Raising a lower bound with T1 and T2 operators, a few at a time: 8 electrons in 6 orbitals of the triplet [N]OO with its N–O2 bond stretched to 1.70 Å

The triplet HNO₂ (SMILES [N]OO, with its heavy atoms numbered from the left), with its N–O2 bond stretched from 1.23 to 1.70 Å. It lies in the xy plane. We keep 8 electrons in 6 localized ROHF/6-31G orbitals of the triplet, and freeze the other 16. Filled in the mean field: 1 = s(O2), 2 = pz(O2), 3 = σ(N–O2). Half filled: 4 = p(N), 5 = pz(N). Empty: 6 = σ*(N–O2).

Let a_p and b_p remove an up and a down electron from orbital p, and E_pq = a_p†a_q + b_p†b_q. Then H = Σ h_pq E_pq + ½ Σ (pq|rs) (E_pq E_rs − δ_qr E_ps) is defined by these rounded integrals, with h_pq = h_qp and (pq|rs) = (qp|rs) = (rs|pq). Any others are set to zero. That can drop small repulsion integrals. With that and the rounding, this H is only a model of the active space. Energies are in millihartree.
h11 = −4919, h22 = −4424, h33 = −4478, h44 = −3239, h55 = −3262, h66 = −3789, h13 = −366, h14 = 58, h16 = 107, h25 = 163, h34 = −54, h36 = 522, h46 = 12
(11|11) = 876, (11|22) = 744, (11|33) = 567, (11|44) = 283, (11|55) = 290, (11|66) = 481, (22|22) = 775, (22|33) = 592, (22|44) = 297, (22|55) = 311, (22|66) = 487, (33|33) = 663, (33|44) = 436, (33|55) = 441, (33|66) = 587, (44|44) = 719, (44|55) = 646, (44|66) = 554, (55|55) = 718, (55|66) = 557, (66|66) = 630
(12|12) = 131, (13|13) = 53, (14|14) = 6, (15|15) = 5, (16|16) = 45, (23|23) = 42, (25|25) = 23, (26|26) = 19, (34|34) = 15, (35|35) = 14, (36|36) = 194, (45|45) = 36, (46|46) = 29, (56|56) = 29
(11|13) = −25, (11|14) = −44, (11|16) = 36, (11|25) = −80, (11|34) = 23, (11|36) = −197, (11|46) = −7, (22|13) = 30, (22|14) = −29, (22|16) = −6, (22|25) = −80, (22|34) = 15, (22|36) = −190, (22|46) = −6, (33|13) = 60, (33|14) = −5, (33|16) = −47, (33|25) = −25, (33|34) = 4, (33|36) = −98, (33|46) = −5, (44|13) = 15, (44|14) = 26, (44|16) = −37, (44|25) = 49, (44|34) = −10, (44|36) = 151, (44|46) = 8, (55|13) = 16, (55|14) = 22, (55|16) = −37, (55|25) = 57, (55|34) = −8, (55|36) = 147, (55|46) = 7, (66|13) = 33, (66|14) = 5, (66|16) = −41, (66|25) = 5, (66|36) = 24, (66|46) = 2
(12|15) = −23, (12|23) = 37, (12|24) = −7, (12|26) = −17, (12|45) = 3, (12|56) = 6, (13|14) = 7, (13|16) = −46, (13|36) = −19, (13|46) = 4, (14|16) = −8, (14|25) = 9, (14|34) = −3, (14|36) = 22, (15|23) = −6, (15|24) = 2, (15|26) = 2, (15|45) = 2, (15|56) = −3, (16|25) = −6, (16|34) = 4, (16|36) = −4, (23|26) = −24, (23|56) = 11, (24|45) = 5, (25|34) = −4, (25|36) = 54, (25|46) = 2, (26|35) = 5, (34|36) = −11, (34|46) = 19, (35|56) = 18, (36|46) = 6

E₀ is the lowest energy of this finite-basis H for 8 electrons with total spin 1. ⟨H⟩ is linear in the moments γ_pq = ⟨E_pq⟩ and Γ(pq|rs) = ⟨E_pq E_rs⟩ − δ_qr γ_ps, the spin-free one- and two-electron reduced density matrices (RDMs). As H is real, we can take the state to be real, with γ_pq = γ_qp and Γ(pq|rs) = Γ(rs|pq) = Γ(qp|sr). Minimizing ⟨H⟩ over all values of the moments that meet a chosen set of necessary conditions is a semidefinite program, and gives a lower bound (the variational 2-RDM method, or bootstrap).

Our operators are the excitations E_pq, the triplet excitations M_pq = √6 b_p†a_q, the singlet pairs S_pq = b_q a_p + b_p a_q, the triplet pairs T_pq = √6 a_q a_p, the hole pairs S† and T†, and c_p = √2 a_p and c†. The square roots only clear fractions. Averaging a state over all directions of its spin leaves γ and Γ unchanged, so we always do so, for trial states too. Then γ and Γ determine the averages of our operators' products, through ⟨a_p†a_q⟩ = γ_pq/2, ⟨a_p†b_r†b_s a_q⟩ = [2Γ(pq|rs) + Γ(ps|rq)]/6 and ⟨a_p†a_r†a_s a_q⟩ = [Γ(pq|rs) − Γ(ps|rq)]/6, and the same with a and b exchanged.

The N-representability conditions that we impose are:
- Sum rules, two for the number of electrons and one for the total spin: Σ γ_pp = 8, Σ_r Γ(pq|rr) = 7γ_pq and Σ Γ(pq|qp) = −20.
- The square O†O has ⟨O†O⟩ ≥ 0 for every real combination O of the operators in a chosen basis, so that their moment matrix ⟨A†B⟩ is positive semidefinite. It has a block for each type of operator, and the constant 1 counts as type E. Complete blocks give the P (S, T), Q (S†, T†) and G (E, M) conditions.

For a cubic operator O, the three-body terms cancel in the anticommutator {O†, O} = O†O + OO†, which we take as its square. So ⟨{O†, O}⟩ ≥ 0 is one more condition on the same moments (Erdahl). Cubic operators in the basis get blocks of their own, with entries ⟨{A†, B}⟩. The blocks Ec and Ma hold the products E_pq c_r (spin 1/2) and M_pq a_r (spin 3/2), and if complete they give the T2 condition. Sc and Ta hold S_pq c_r (spin 1/2) and T_pq a_r (spin 3/2), and give T1. Not all are independent, as S_pq c_r + S_qr c_p + S_rp c_q = 0.

This H is small enough to diagonalize, so we do that first. To make a trial state, we take the main kets of the exact lowest state, and optimize and round their amplitudes. This trial state, which we don't normalize, gives an upper bound. In its kets, pq creates the singlet pair a_p†b_q† + a_q†b_p†, pp creates a_p†b_p†, and a lone p creates a_p†.
ψ = 500|11 22 33 4 5⟩ − 101|11 22 66 4 5⟩ + 39|11 22 34 5 6⟩ − 39|11 22 56 3 4⟩ + 29|15 22 33 4 6⟩ + 27|11 33 55 2 4⟩ − 26|11 36 55 2 4⟩ − 26|13 22 66 4 5⟩ + 22|11 22 36 4 5⟩ + 14|22 33 45 1 6⟩ − 14|22 33 66 4 5⟩ + 13|11 55 66 2 4⟩ − 9|11 22 33 5 6⟩ + 9|11 22 44 5 6⟩ + 8|16 33 55 2 4⟩ − 7|11 33 66 4 5⟩ − 6|11 33 66 2 4⟩ + 5|11 22 66 3 5⟩ − 5|11 23 55 4 6⟩ + 5|13 22 44 5 6⟩ + 4|13 55 66 2 4⟩ + 4|22 33 44 5 6⟩ + 4|22 36 44 1 5⟩ + 3|22 35 66 1 4⟩ − 3|22 44 66 1 5⟩ − 2|11 44 55 2 3⟩ − 2|33 44 55 1 2⟩ + 2|33 55 66 2 4⟩
Its energy is U ≈ −20060.108, and its correlation energy, counted from its first ket, is 54. The orbitals hold 1.99, 1.99, 1.89, 1.00, 1.01 and 0.13 electrons, each rounded separately. By the gap we mean U minus the lower bound, and by a gain or loss a rise or fall of the lower bound. We also use E₀ to judge our progress and decide when to stop.

We start with every linear and quadratic operator in the basis. The bound is then −20067.17.

At each step we look for single operators or small groups that would rule out the current minimizer, and shortlist them, mainly by cheap estimates that use ψ. We try each candidate by solving again, and keep the one that raises the bound most per operator. Those that we show or work through are picked afterwards: the winner, and a sample that favours large gains and violations. Choices are made before rounding, and ties or very near ties are broken arbitrarily. Gains, losses and computed bounds follow from the rounded gaps, so a very small gain or loss shows as zero. Moments, matrix entries, weights and other diagnostics are each rounded from unrounded values, so they can disagree in the last digits, or show as zero when small. Numbers are computed in floating point unless they are called proved. Proved bounds are rounded outwards, and the windows between them come from the printed numbers, as do percentages. By the minimizer we mean the optimal moments, taken near their analytic centre if they aren't unique.

The dual solution is a certificate: it writes ⟨H⟩ as the bound plus nonnegative terms, such as weighted squares. A term's slack is its value in ψ, so the slacks add up to the gap and show where the bound, or ψ, falls short. In a tight certificate, an operator's square can therefore have a large weight only if the operator nearly annihilates ψ. A certificate's split into squares isn't unique, so squares that we quote in different places can come from different splits. If a square averages to −v at the minimizer, forcing it up to zero should raise the bound by about kv²/2, where k is its stiffness. A new operator often gains more than that, since it allows other squares too. One extra solve gives the stiffness of every square: 1/k = gᵀ(∇²Φ)⁻¹g, where g is the gradient of that average with respect to the independent moments, and Φ = −μ Σ log det is the interior-point solver's barrier, summed over the blocks and scalar inequalities, at the central path's point with μ = gap/200.

Step 1. The gap is 7.06. We try 14 candidates, and show 9.
Slack in each block or other part of the certificate, leaving out any that rounds to zero: E 3.2, M 0.7, S 0.9, S† 0.6, T† 1.7.
(a) The minimizer has Γ(34|46) = −0.27 (−0.20 in ψ; coefficient 38 in ⟨H⟩, counting every term with this moment) and Γ(46|64) = −0.097 (−0.067 in ψ; coefficient 29 in ⟨H⟩). For A = E46c3, B = E43c6, C = E43c3 and D = E46c6,
⟨{A†, A}⟩ = 2γ44 − Γ(33|44) + Γ(33|66) + 2Γ(46|64) = −0.01
⟨{A†, B}⟩ = −γ44 − Γ(34|43) + Γ(36|63) − Γ(46|64) = −0.013, ⟨{B†, B}⟩ = 2γ44 + Γ(33|66) + 2Γ(34|43) − Γ(44|66) = 0.08
⟨{A†, C}⟩ = Γ(33|36) + Γ(34|46) = −0.20, ⟨{B†, C}⟩ = Γ(33|36) − Γ(34|46) − Γ(36|44) = 0.29, ⟨{C†, C}⟩ = γ44 + Γ(33|33) − Γ(33|44) = 0.97
⟨{A†, D}⟩ = −Γ(34|46) − Γ(36|44) + Γ(36|66) = 0.19, ⟨{B†, D}⟩ = Γ(34|46) + Γ(36|66) = −0.29, ⟨{C†, D}⟩ = Γ(36|36) = −0.38, ⟨{D†, D}⟩ = γ44 − Γ(44|66) + Γ(66|66) = 0.98
So O = A − 0.8B + 0.3C − 0.3D has ⟨{O†, O}⟩ = −0.21, against 0.036 in ψ.
Adding E43c3, E43c6, E46c3 and E46c6 would give the enlarged matrix the lowest eigenvalue −0.11, whose eigenvector's square has stiffness 370, which suggests a gain of 2.2. They gain 1.63.
(b) The minimizer has Γ(46|64) = −0.097 (−0.067 in ψ; coefficient 29 in ⟨H⟩) and γ66 = 0.149 (0.126 in ψ). For A = S46c3,
⟨{A†, A}⟩ = 4 − 2γ33 − 2γ44 − 2γ66 + Γ(33|44) + Γ(33|66) + 2Γ(44|66) + 2Γ(46|64) = −0.008
So O = A has ⟨{O†, O}⟩ = −0.0080, against 0.037 in ψ.
Adding S46c3 would give eigenvalue −0.0080 and stiffness 280, so we expect 0.01. It gains 0.02.
Gains from other candidates: E43c3 and E46c3 → 0.68; E45c6 → 0.02; E54c3 → 0.03; S33c4, S34c6, S46c3 and S66c4 → 1.57; S33c4 and S46c3 → 0.66; S45c2 → 0.11; S45c6 → 0.03.
We keep E43c3, E43c6, E46c3 and E46c6. To see why E46c3 and E43c3 go together, note that E46c3|11 22 34 5 6⟩ = −E43c3|11 22 33 4 5⟩ and E46c3|11 22 56 3 4⟩ = E43c3|11 22 33 4 5⟩. In ψ, |11 22 34 5 6⟩, |11 22 56 3 4⟩ and |11 22 33 4 5⟩ have amplitudes 39, −39 and 500, so they cancel in E46c3 + 0.16 E43c3. Its square averages to 0.022 in ψ, against 0.038 for E46c3 alone. The new certificate has E43c3 in the square of E46c3 − 0.56 E43c6 + 0.26 E43c3 − 0.26 E46c6, with weight 14, and its cross terms with E43c3 supply 12 of the coefficient 38 of Γ(34|46) in ⟨H⟩.

Step 2. The gap is 5.43. We try 31 candidates, and show 6.
Terms with most slack, taking at most one from each block: the square of T36† + 0.46 T16† + 0.32 T13† + 0.2 T25† + … with weight 38 has 1.2; the square of E35 + 0.61 E56 + 0.51 E12 + 0.5 E23 + … with weight 16 has 0.8.
The minimizer has Γ(44|44) = 0.0002 (0.0017 in ψ). For A = S44c3,
⟨{A†, A}⟩ = 8 − 4γ33 − 8γ44 + 4Γ(33|44) + 4Γ(44|44) = −0.010
So O = A has ⟨{O†, O}⟩ = −0.010, against 0.0028 in ψ.
Adding S44c3 would give eigenvalue −0.010 and stiffness 81, so we expect less than 0.01. It gains 0.01.
Other candidates:
add | lowest eigenvector of the enlarged matrix | eigenvalue −v | eigenvector's square in ψ | k | kv²/2 | gain
E45c6 | E45c6 | −0.0039 | 0.0094 | 200 | <0.01 | 0.00
E53c3, E53c6, E56c3, E56c6 | 0.7 E53c6 − 0.7 E56c3 − 0.2 E53c3 + 0.2 E56c6 | −0.082 | 0.011 | 390 | 1.3 | 1.14
E64c4 | E64c4 | −0.0018 | 0.0013 | 800 | <0.01 | 0.00
S33c5, S35c6, S56c3, S66c5 | 0.7 S35c6 − 0.7 S56c3 − 0.1 S66c5 + 0.1 S33c5 | −0.078 | 0.013 | 260 | 0.79 | 0.75
S45c2 | S45c2 | −0.0093 | 0.012 | 2700 | 0.12 | 0.14
We keep E53c3, E53c6, E56c3 and E56c6.

Step 3. The gap is 4.29. We try 30 candidates, and show 8.
Slack by part: E 1.17, M 0.49, S 0.55, S† 0.37, T† 1.00, Ec 0.71.
The minimizer has Γ(33|46) = 0.07 (0.03 in ψ; coefficient −10 in ⟨H⟩) and γ55 = 1.001 (1.010 in ψ). For A = E54c3, B = E56c3 and C = E56c6,
⟨{A†, A}⟩ = 2γ55 + Γ(33|44) − Γ(33|55) + 2Γ(45|54) = 0.002
⟨{A†, B}⟩ = Γ(33|46) + 2Γ(45|56) = 0.019, ⟨{B†, B}⟩ = 2γ55 − Γ(33|55) + Γ(33|66) + 2Γ(56|65) = 0.049
⟨{A†, C}⟩ = Γ(36|46) = −0.004, ⟨{B†, C}⟩ = −Γ(35|56) − Γ(36|55) + Γ(36|66) = 0.16, ⟨{C†, C}⟩ = γ55 − Γ(55|66) + Γ(66|66) = 0.94
So O = A − 0.6B + 0.1C has ⟨{O†, O}⟩ = −0.014, against 0.017 in ψ.
Adding E54c3 would give eigenvalue −0.019 and stiffness 220, so we expect 0.04. It gains 0.05.
Other candidates:
add | eigenvector | −v | in ψ | k | kv²/2 | gain
E23c1 | 0.7 E56c3 − 0.6 E53c6 − 0.2 E56c6 + 0.2 E23c1 + … | −0.0016 | 0.011 | 15000 | 0.02 | 0.03
E46c1 | 0.8 E46c3 − 0.5 E43c6 − 0.2 E46c6 − 0.2 E46c1 + … | −0.0066 | 0.013 | 9400 | 0.20 | 0.15
E46c1, E66c3 | 0.8 E46c3 − 0.5 E43c6 − 0.2 E46c6 − 0.2 E46c1 + … | −0.012 | 0.013 | 3600 | 0.26 | 0.25
E56c1 | 0.8 E56c3 − 0.5 E53c6 − 0.2 E56c1 − 0.2 E56c6 + … | −0.0068 | 0.0086 | 8500 | 0.20 | 0.14
E62c3 | 0.7 E56c3 − 0.6 E53c6 − 0.2 E56c6 + 0.03 E62c3 + … | −0.0026 | 0.013 | 9200 | 0.03 | 0.04
S22c5, S55c2 | S55c2 + 0.07 S22c5 | −0.036 | 0.038 | 290 | 0.19 | 0.21
S55c2 | S55c2 | −0.020 | 0.041 | 280 | 0.06 | 0.06
We keep E46c1, which takes two electrons from s(O2) and σ*(N–O2) and puts one into p(N). Since E46c1 takes an electron from the nearly empty σ*(N–O2), and its adjoint puts an electron into the nearly full s(O2), both nearly annihilate ψ, and its square averages to only 0.11 there. The new certificate has E46c1 in the square of E46c3 − 0.72 E43c6 − 0.29 E46c6 − 0.25 E46c1 + …, with weight 15, and its cross terms with E46c1 supply 7.3 of the coefficient 30 of Γ(13|44) in ⟨H⟩.

Step 4. The gap is 4.14. We try 30 candidates, and show 8.
The minimizer has Γ(33|46) = 0.07 (0.03 in ψ; coefficient −10 in ⟨H⟩) and γ55 = 1.001 (1.010 in ψ). For A = E54c3, B = E56c3 and C = E56c6,
⟨{A†, A}⟩ = 2γ55 + Γ(33|44) − Γ(33|55) + 2Γ(45|54) = −0.001
⟨{A†, B}⟩ = Γ(33|46) + 2Γ(45|56) = 0.021, ⟨{B†, B}⟩ = 2γ55 − Γ(33|55) + Γ(33|66) + 2Γ(56|65) = 0.048
⟨{A†, C}⟩ = Γ(36|46) = 0.00, ⟨{B†, C}⟩ = −Γ(35|56) − Γ(36|55) + Γ(36|66) = 0.16, ⟨{C†, C}⟩ = γ55 − Γ(55|66) + Γ(66|66) = 0.94
So O = A − 0.6B + 0.1C has ⟨{O†, O}⟩ = −0.019, against 0.017 in ψ.
Adding E54c3 would give eigenvalue −0.022 and stiffness 210, so we expect 0.05. It gains 0.06.
Other candidates:
add | eigenvector | −v | in ψ | k | kv²/2 | gain
E43c4 | 0.7 E46c3 − 0.6 E43c6 − 0.2 E46c6 + 0.04 E43c4 + … | −0.0025 | 0.014 | 8500 | 0.03 | 0.04
E44c3, E66c3 | 0.8 E46c3 − 0.5 E43c6 − 0.2 E46c6 − 0.2 E46c1 + … | −0.012 | 0.015 | 1400 | 0.10 | 0.17
E56c1 | 0.8 E56c3 − 0.5 E53c6 − 0.2 E56c1 − 0.2 E56c6 + … | −0.0066 | 0.0085 | 9100 | 0.20 | 0.14
E66c3 | 0.8 E46c3 − 0.5 E43c6 − 0.2 E46c6 + 0.1 E66c3 + … | −0.0055 | 0.014 | 4800 | 0.07 | 0.10
S22c5, S55c2 | S55c2 + 0.07 S22c5 | −0.036 | 0.038 | 300 | 0.19 | 0.20
S44c2 | S44c2 | −0.0061 | 0.0068 | 200 | <0.01 | 0.00
S55c2 | S55c2 | −0.019 | 0.041 | 280 | 0.05 | 0.06
We keep E56c1, which takes two electrons from s(O2) and σ*(N–O2) and puts one into pz(N). Since E56c1 takes an electron from the nearly empty σ*(N–O2), and its adjoint puts an electron into the nearly full s(O2), both nearly annihilate ψ, and its square averages to only 0.11 there. The new certificate has E56c1 in the square of E56c3 − 0.83 E53c6 − 0.29 E56c6 − 0.27 E56c1 + …, with weight 13, and its cross terms with E56c1 supply 6.9 of the coefficient 32 of Γ(13|55) in ⟨H⟩.

Step 5. The gap is 4.00. We try 48 candidates, and show 7.
Terms with most slack: the square of T36† + 0.71 T16† + 0.48 T13† + 0.17 T25† + … with weight 25 has 0.6; the square of M36 − 0.23 M66 − 0.2 M13 − 0.17 M63 + … with weight 34 has 0.5; the square of E36 − 0.83 E22 − 0.58 E33 + 3.8 + … with weight 230 has 0.37.
The minimizer has Γ(22|55) = 1.96 (2.00 in ψ). For A = S55c2, B = S22c5 and C = S66c5,
⟨{A†, A}⟩ = 8 − 4γ22 − 8γ55 + 4Γ(22|55) + 4Γ(55|55) = −0.020
⟨{A†, B}⟩ = 4γ25 − 4Γ(22|25) − 4Γ(25|55) = −0.25, ⟨{B†, B}⟩ = 8 − 8γ22 − 4γ55 + 4Γ(22|22) + 4Γ(22|55) = 3.83
⟨{A†, C}⟩ = −4Γ(26|56) = 0.20, ⟨{B†, C}⟩ = 4Γ(26|26) = −0.18, ⟨{C†, C}⟩ = 8 − 4γ55 − 8γ66 + 4Γ(55|66) + 4Γ(66|66) = 3.80
So O = A + 0.1B − 0.05C has ⟨{O†, O}⟩ = −0.040, against 0.056 in ψ.
Adding S22c5, S55c2 and S66c5 would give eigenvalue −0.046 and stiffness 240, so we expect 0.25. They gain 0.27, and separately they gain 0.00, 0.06 and 0.00.
Other candidates:
add | eigenvector | −v | in ψ | k | kv²/2 | gain
E54c3 | 0.7 E54c3 − 0.6 E56c3 + 0.4 E53c6 + 0.2 E56c1 + … | −0.023 | 0.0078 | 220 | 0.06 | 0.08
E66c3 | 0.8 E46c3 − 0.5 E43c6 − 0.2 E46c6 + 0.1 E66c3 + … | −0.0052 | 0.013 | 5100 | 0.07 | 0.10
M33a6, M43a4, M53a5 | M33a6 − 0.1 M43a4 − 0.1 M53a5 | −0.015 | 0.044 | 1300 | 0.15 | 0.15
S22c5, S55c2 | S55c2 + 0.07 S22c5 | −0.036 | 0.038 | 300 | 0.19 | 0.21
S45c2 | S45c2 | −0.0076 | 0.012 | 3100 | 0.09 | 0.10
S55c2 | S55c2 | −0.020 | 0.041 | 280 | 0.06 | 0.06
We keep E66c3, which takes two electrons from σ(N–O2) and σ*(N–O2) and puts one into σ*(N–O2).

Step 6. The gap is 3.90. We try 48 candidates, and show 10.
The minimizer has Γ(22|55) = 1.96 (2.00 in ψ). For A = S55c2,
⟨{A†, A}⟩ = 8 − 4γ22 − 8γ55 + 4Γ(22|55) + 4Γ(55|55) = −0.020
So O = A has ⟨{O†, O}⟩ = −0.020, against 0.041 in ψ.
Adding S55c2 would give eigenvalue −0.020 and stiffness 280, so we expect 0.06. It gains 0.06.
Other candidates:
add | eigenvector | −v | in ψ | k | kv²/2 | gain
E23c2 | 0.8 E46c3 − 0.5 E43c6 − 0.2 E46c6 + 0.04 E23c2 + … | −0.0026 | 0.012 | 7200 | 0.02 | 0.05
E45c2 | 0.8 E45c2 − 0.4 E46c3 + 0.4 E43c6 + 0.2 E46c6 + … | −0.012 | 0.015 | 710 | 0.05 | 0.06
E54c3 | 0.7 E54c3 − 0.5 E56c3 + 0.4 E53c6 + 0.2 E56c1 + … | −0.020 | 0.0078 | 220 | 0.04 | 0.07
M33a6, M43a4, M53a5 | M33a6 − 0.1 M43a4 − 0.1 M53a5 | −0.015 | 0.044 | 1300 | 0.15 | 0.14
S45c2 | S45c2 | −0.0078 | 0.012 | 3100 | 0.09 | 0.10
S22c5, S55c2 | S55c2 + 0.07 S22c5 | −0.037 | 0.038 | 290 | 0.20 | 0.20
S22c5, S55c2, S66c5 | S55c2 + 0.06 S22c5 − 0.05 S66c5 | −0.048 | 0.044 | 230 | 0.26 | 0.27
S44c2 | S44c2 | −0.0051 | 0.0068 | 190 | <0.01 | 0.01
S55c2, S66c5 | S55c2 − 0.06 S66c5 | −0.031 | 0.047 | 220 | 0.11 | 0.13
We keep S45c2, which takes three electrons from pz(O2), p(N) and pz(N).

Step 7. The gap is 3.80. We try 52 candidates, and show 10.
The minimizer has Γ(33|33) = 1.863 (1.849 in ψ) and Γ(33|66) = 0.10 (0.06 in ψ). For A = M33a6, B = M43a4 and C = M53a5,
⟨{A†, A}⟩ = 3γ33 − 3Γ(33|33) − Γ(33|66) − 2Γ(36|63) = 0.074
⟨{A†, B}⟩ = −2Γ(34|46) − Γ(36|44) = 0.426, ⟨{B†, B}⟩ = 3γ44 − Γ(33|44) − 2Γ(34|43) − 3Γ(44|44) = 2.93
⟨{A†, C}⟩ = −2Γ(35|56) − Γ(36|55) = 0.393, ⟨{B†, C}⟩ = −Γ(44|55) − 2Γ(45|54) = 0.99, ⟨{C†, C}⟩ = 3γ55 − Γ(33|55) − 2Γ(35|53) − 3Γ(55|55) = 2.92
So O = A − 0.1B − 0.1C has ⟨{O†, O}⟩ = −0.012, against 0.043 in ψ.
Adding M33a6, M43a4 and M53a5 would give eigenvalue −0.012 and stiffness 1300, so we expect 0.09. They gain 0.08, though none of them helps alone.
Other candidates:
add | eigenvector | −v | in ψ | k | kv²/2 | gain
E43c4 | 0.7 E46c3 − 0.6 E43c6 − 0.2 E46c6 + 0.04 E43c4 + … | −0.0029 | 0.013 | 6800 | 0.03 | 0.05
E55c3 | 0.8 E46c3 − 0.5 E43c6 − 0.2 E46c6 − 0.03 E55c3 + … | −0.0021 | 0.012 | 7000 | 0.02 | 0.04
E62c3 | 0.7 E56c3 − 0.6 E53c6 − 0.2 E56c6 + 0.03 E62c3 + … | −0.0038 | 0.010 | 7500 | 0.05 | 0.08
M31a6, M33a6, M43a4, M53a5, M63a6 | M33a6 − 0.1 M31a6 − 0.1 M63a6 − 0.1 M43a4 + … | −0.024 | 0.038 | 1300 | 0.37 | 0.30
S22c4 | S45c2 + 0.03 S22c4 | −0.0046 | 0.011 | 8100 | 0.09 | 0.09
S22c5, S55c2 | S55c2 + 0.07 S22c5 | −0.032 | 0.039 | 290 | 0.15 | 0.13
S22c5, S55c2, S66c5 | S55c2 + 0.07 S22c5 − 0.06 S66c5 | −0.044 | 0.046 | 220 | 0.21 | 0.20
S25c3, S25c6, S55c3, S55c6, S66c3 | 0.6 S55c3 − 0.5 S55c6 − 0.4 S66c3 − 0.4 S25c6 + … | −0.050 | 0.031 | 170 | 0.21 | 0.52
S44c3 | 0.9 S44c3 + 0.4 S45c2 | −0.0073 | 0.0041 | 64 | <0.01 | 0.01
We keep S25c3, S25c6, S55c3, S55c6 and S66c3. The new certificate has S25c3 in the square of S55c3 − 0.81 S25c6 − 0.76 S55c6 − 0.24 S25c3 + …, with weight 9.0, and its cross terms with S25c3 supply −8.7 of the coefficient −50 of Γ(25|33) in ⟨H⟩.

Step 8. The gap is 3.28. We try 49 candidates, and show 10.
(a) The minimizer has Γ(22|55) = 1.96 (2.00 in ψ) and Γ(44|55) = 0.999 (1.010 in ψ). For A = S45c2 and B = S22c4,
⟨{A†, A}⟩ = 4 − 2γ22 − 2γ44 − 2γ55 + Γ(22|44) + Γ(22|55) + 2Γ(44|55) + 2Γ(45|54) = 0.0005
⟨{A†, B}⟩ = 2γ25 − 2Γ(22|25) − 2Γ(24|45) − 2Γ(25|44) = −0.116, ⟨{B†, B}⟩ = 8 − 8γ22 − 4γ44 + 4Γ(22|22) + 4Γ(22|44) = 3.90
So O = A + 0.03B has ⟨{O†, O}⟩ = −0.0030, against 0.011 in ψ.
Adding S22c4 would give eigenvalue −0.0036 and stiffness 14000, so we expect 0.09. It gains 0.10.
(b) The minimizer has Γ(33|66) = 0.09 (0.06 in ψ) and Γ(33|33) = 1.862 (1.849 in ψ). For A = M33a6, B = M43a4 and C = M53a5,
⟨{A†, A}⟩ = 3γ33 − 3Γ(33|33) − Γ(33|66) − 2Γ(36|63) = 0.0764
⟨{A†, B}⟩ = −2Γ(34|46) − Γ(36|44) = 0.412, ⟨{B†, B}⟩ = 3γ44 − Γ(33|44) − 2Γ(34|43) − 3Γ(44|44) = 2.93
⟨{A†, C}⟩ = −2Γ(35|56) − Γ(36|55) = 0.396, ⟨{B†, C}⟩ = −Γ(44|55) − 2Γ(45|54) = 0.98, ⟨{C†, C}⟩ = 3γ55 − Γ(33|55) − 2Γ(35|53) − 3Γ(55|55) = 2.90
So O = A − 0.1B − 0.1C has ⟨{O†, O}⟩ = −0.0073, against 0.043 in ψ.
Adding M33a6, M43a4 and M53a5 would give eigenvalue −0.0072 and stiffness 1100, so we expect 0.03. They gain 0.03, though none of them helps alone.
Gains from other candidates: E33c3 → 0.08; E43c4 → 0.09; E44c3 and E55c3 → 0.16; S35c2 → 0.08; S44c3 → 0.05; S44c3, S46c3 and S66c4 → 0.22; S56c2 → 0.08; S66c1 → 0.08.
We keep S22c4, which takes three electrons from pz(O2) and p(N).

Step 9. The gap is 3.18. We try 48 candidates, and show 5.
Gains from some candidates: E43c1 → 0.04; E43c4 → 0.08; E44c3 → 0.09; S23c5 → 0.07; S66c1 → 0.07.
A larger group can help where its members can't. So when progress is slow, we may also add many of a block's operators at once, and repeatedly drop those that the certificate needs least. Of the groups along the way that are small enough for one step (never over 14) and keep over 15% of the gain that the pruning starts with, we take the one that gains most per operator. Blocks that are hardly violated or lack fewer than four operators are left out. A dash means that the operators added gain too little to be worth pruning, or that pruning left no such group. In blocks Ec, Ma and Sc the pruning starts from only 64 of the missing operators.
block | lowest eigenvalue if complete | missing operators | gain from all | group left by pruning | its gain | per operator
Ec | −0.049 | 205 | 2.66 | E11c3, E36c3, E45c2, E52c3, E52c6, E55c3, E55c6, E63c3 | 0.29 | 0.036
Ma | −0.044 | 90 | 0.68 | M11a6, M31a6, M33a6, M34a6, M43a4, M44a6, M52a6, M53a5, M55a6, M61a3, M63a6 | 0.49 | 0.045
Sc | −0.067 | 83 | 1.70 | S35c2, S44c3, S56c2 | 0.31 | 0.10
We keep S35c2, S44c3 and S56c2.

Step 10. The gap is 2.871. We try 30 candidates, and show 9.
Terms with most slack: the square of M36 − 0.87 M13 − 0.3 M66 − 0.25 M33 + … with weight 26 has 0.38; the square of S45c2 + 0.25 S55c3 + 0.11 S56c2 − 0.1 S25c6 + … with weight 26 has 0.33; the square of E46c3 − 0.79 E43c6 − 0.28 E46c6 + 0.26 E43c3 + … with weight 16 has 0.30.
(a) The minimizer has Γ(33|46) = 0.08 (0.03 in ψ; coefficient −10 in ⟨H⟩). For A = E54c3, B = E56c3 and C = E56c6,
⟨{A†, A}⟩ = 2γ55 + Γ(33|44) − Γ(33|55) + 2Γ(45|54) = 0.006
⟨{A†, B}⟩ = Γ(33|46) + 2Γ(45|56) = 0.032, ⟨{B†, B}⟩ = 2γ55 − Γ(33|55) + Γ(33|66) + 2Γ(56|65) = 0.049
⟨{A†, C}⟩ = Γ(36|46) = 0.01, ⟨{B†, C}⟩ = −Γ(35|56) − Γ(36|55) + Γ(36|66) = 0.15, ⟨{C†, C}⟩ = γ55 − Γ(55|66) + Γ(66|66) = 0.96
So O = A − 0.7B + 0.1C has ⟨{O†, O}⟩ = −0.024, against 0.020 in ψ.
Adding E54c3 would give eigenvalue −0.030 and stiffness 310, so we expect 0.14. It gains 0.152.
(b) The minimizer has Γ(34|63) = −0.049 (−0.015 in ψ; coefficient −22 in ⟨H⟩). For A = S44c3 and B = S34c6,
⟨{A†, A}⟩ = 8 − 4γ33 − 8γ44 + 4Γ(33|44) + 4Γ(44|44) = 0
⟨{A†, B}⟩ = 2γ46 + 2Γ(34|63) − 2Γ(44|46) = −0.027, ⟨{B†, B}⟩ = 4 − 2γ33 − 2γ44 − 2γ66 + 2Γ(33|44) + Γ(33|66) + 2Γ(34|43) + Γ(44|66) = 0.10
So O = A + 0.3B has ⟨{O†, O}⟩ = −0.0072, against 0.015 in ψ.
Adding S34c6 would give eigenvalue −0.0094 and stiffness 400, so we expect 0.018. It gains 0.050.
(c) The minimizer has γ34 = −0.033 (−0.001 in ψ; coefficient −108 in ⟨H⟩) and Γ(34|63) = −0.049 (−0.015 in ψ; coefficient −22 in ⟨H⟩). For A = S44c3, B = S44c6 and C = S34c6,
⟨{A†, A}⟩ = 8 − 4γ33 − 8γ44 + 4Γ(33|44) + 4Γ(44|44) = 0
⟨{A†, B}⟩ = −4γ36 + 4Γ(36|44) = 0.005, ⟨{B†, B}⟩ = 8 − 8γ44 − 4γ66 + 4Γ(44|44) + 4Γ(44|66) = 0.011
⟨{A†, C}⟩ = 2γ46 + 2Γ(34|63) − 2Γ(44|46) = −0.027, ⟨{B†, C}⟩ = −4γ34 + 4Γ(34|44) + 2Γ(34|66) = 0.039, ⟨{C†, C}⟩ = 4 − 2γ33 − 2γ44 − 2γ66 + 2Γ(33|44) + Γ(33|66) + 2Γ(34|43) + Γ(44|66) = 0.10
So O = A − 0.9B + 0.5C has ⟨{O†, O}⟩ = −0.037, against 0.023 in ψ.
Adding S34c6 and S44c6 would give eigenvalue −0.021 and stiffness 350, so we expect 0.077. They gain 0.124, and separately they gain 0.050 and 0.017.
Gains from other candidates: E13c1 → 0.067; E53c4 → 0.067; E54c6 → 0.017; E62c3 → 0.068; S55c4 → 0.021; S66c1 → 0.071.
We keep E54c3, which takes two electrons from σ(N–O2) and p(N) and puts one into pz(N). The new certificate has E54c3 in the square of E56c3 − 0.92 E53c6 − 0.31 E56c1 − 0.24 E54c3 + …, with weight 12, and its cross terms with E54c3 supply −5.8 of the coefficient −10 of Γ(33|46) in ⟨H⟩.

Step 11. The gap is 2.719. We try 30 candidates, and show 9.
Slack by part: E 0.55, M 0.41, S 0.10, S† 0.30, T† 0.23, Ec 0.50, Sc 0.63.
add | eigenvector | −v | in ψ | k | kv²/2 | gain
E13c1 | 0.8 E46c3 − 0.6 E43c6 − 0.2 E46c6 + 0.04 E13c1 + … | −0.0029 | 0.010 | 6900 | 0.029 | 0.047
E26c3 | 0.7 E56c3 + 0.6 E26c3 + 0.2 E54c3 − 0.2 E56c1 + … | −0.0046 | 0.0072 | 960 | 0.010 | 0.020
E43c1 | 0.7 E46c3 − 0.6 E43c6 − 0.3 E46c1 − 0.04 E43c1 + … | −0.0018 | 0.0088 | 24000 | 0.039 | 0.049
E54c6 | 0.6 E54c6 − 0.5 E53c6 + 0.4 E56c3 − 0.4 E54c3 + … | −0.018 | 0.0063 | 250 | 0.041 | 0.057
E55c3 | 0.8 E46c3 − 0.6 E43c6 − 0.2 E46c6 − 0.04 E55c3 + … | −0.0031 | 0.010 | 5300 | 0.025 | 0.046
E62c3 | 0.7 E56c3 − 0.6 E53c6 − 0.2 E56c1 + 0.03 E62c3 + … | −0.0026 | 0.0090 | 15000 | 0.051 | 0.057
S33c6 | 0.7 S66c3 − 0.4 S33c6 + 0.4 S55c6 + 0.3 S44c3 + … | −0.013 | 0.022 | 340 | 0.029 | 0.087
S44c1 | 0.9 S44c3 − 0.4 S44c1 + 0.03 S66c3 + … | −0.0036 | 0.0010 | 960 | 0.006 | 0.018
S66c1 | 0.9 S66c3 + 0.2 S55c6 − 0.2 S66c1 + 0.2 S55c3 + … | −0.016 | 0.014 | 290 | 0.037 | 0.086
We keep S33c6, which takes three electrons from σ(N–O2) and σ*(N–O2). The new certificate has S33c6 in the square of S45c2 − 0.51 S66c3 − 0.38 S44c3 + 0.32 S33c6 + …, with weight 17, and its cross terms with S33c6 supply 22 of the coefficient 48 of Γ(36|66) in ⟨H⟩.

Step 12. The gap is 2.632. We try 31 candidates, and show 9.
add | eigenvector | −v | in ψ | k | kv²/2 | gain
E13c1 | 0.8 E46c3 − 0.6 E43c6 − 0.2 E46c6 + 0.04 E13c1 + … | −0.0030 | 0.010 | 6300 | 0.028 | 0.048
E23c2 | 0.8 E46c3 − 0.6 E43c6 − 0.2 E46c6 + 0.04 E23c2 + … | −0.0030 | 0.010 | 6500 | 0.029 | 0.049
E43c1 | 0.7 E46c3 − 0.6 E43c6 − 0.3 E46c1 − 0.04 E43c1 + … | −0.0017 | 0.0090 | 25000 | 0.036 | 0.045
E53c1 | 0.7 E53c6 − 0.6 E56c3 + 0.3 E56c1 + 0.04 E53c1 + … | −0.0018 | 0.0069 | 22000 | 0.036 | 0.040
E54c6 | 0.6 E54c6 − 0.5 E53c6 + 0.4 E56c3 − 0.4 E54c3 + … | −0.016 | 0.0060 | 260 | 0.033 | 0.061
S15c2 | 0.6 S55c3 − 0.4 S25c6 + 0.4 S45c2 − 0.04 S15c2 + … | −0.0028 | 0.012 | 14000 | 0.055 | 0.063
S16c3 | 0.7 S66c3 − 0.4 S33c6 − 0.3 S16c3 + 0.3 S55c3 + … | −0.0075 | 0.010 | 1700 | 0.048 | 0.088
S55c4 | 0.8 S44c3 − 0.5 S55c4 + 0.3 S55c6 + 0.2 S25c6 + … | −0.014 | 0.013 | 98 | 0.010 | 0.021
S66c1 | 0.9 S66c3 − 0.3 S33c6 − 0.2 S66c1 + 0.2 S55c3 + … | −0.011 | 0.010 | 510 | 0.031 | 0.083
We keep S16c3, which takes three electrons from s(O2), σ(N–O2) and σ*(N–O2).

At steps 3 and 11 we also tried adding many operators at once and pruning them, but got no better small group. With 24 operators added, the bound is −20062.652 and the gap is 2.544. We stop here to keep the program small.

To judge what completing one block would gain, we can add up kv²/2 over the negative eigenvectors that it would have at the last minimizer:
block | lowest eigenvalue | Σ kv²/2 | gain
Ec | −0.039 | 2.6 | 2.027
Ma | −0.037 | 0.43 | 0.424
Sc | −0.061 | 0.42 | 1.062
Ta | 0.019 | 0 | 0.000
Completing every cubic block would leave a gap of 0.456.

The sum-of-squares certificate for the conditions that we chose, rounded to rational numbers and verified in exact arithmetic, proves E₀ ≥ −20062.653. These are some of its main squares:
weight | operator | slack
288 | E36 − 0.68 E22 − 0.49 E11 + 3.11 + … | 0.22
63 | S33† − 0.68 S36† − 0.49 S16† + 0.19 S66† + … | 0.01
24 | M36 − 0.59 M13 − 0.32 M66 + 0.22 M14 + … | 0.37
16 | E46c3 − 0.78 E43c6 − 0.27 E46c6 + 0.25 E43c3 + … | 0.29
15 | S55c3 − 0.53 S25c6 − 0.46 S55c6 + 0.36 S56c2 + … | 0.23
12 | E56c3 − 0.91 E53c6 − 0.31 E56c1 − 0.29 E56c6 + … | 0.20
Note that S33†|11 22 66 4 5⟩ = S66†|11 22 33 4 5⟩. These kets have amplitudes −101 and 500 in ψ, so they cancel in S33† + 0.2 S66†. Its square averages to 0.0063 in ψ, against 0.15 for S33† alone.

With the trial state, we have proved −20062.653 ≤ E₀ ≤ −20060.108, a window of 2.545, or 4.7% of ψ's correlation energy. Our earlier diagonalization gave E₀ ≈ −20060.251, so the lower bound is off by 2.402 and the upper by 0.143.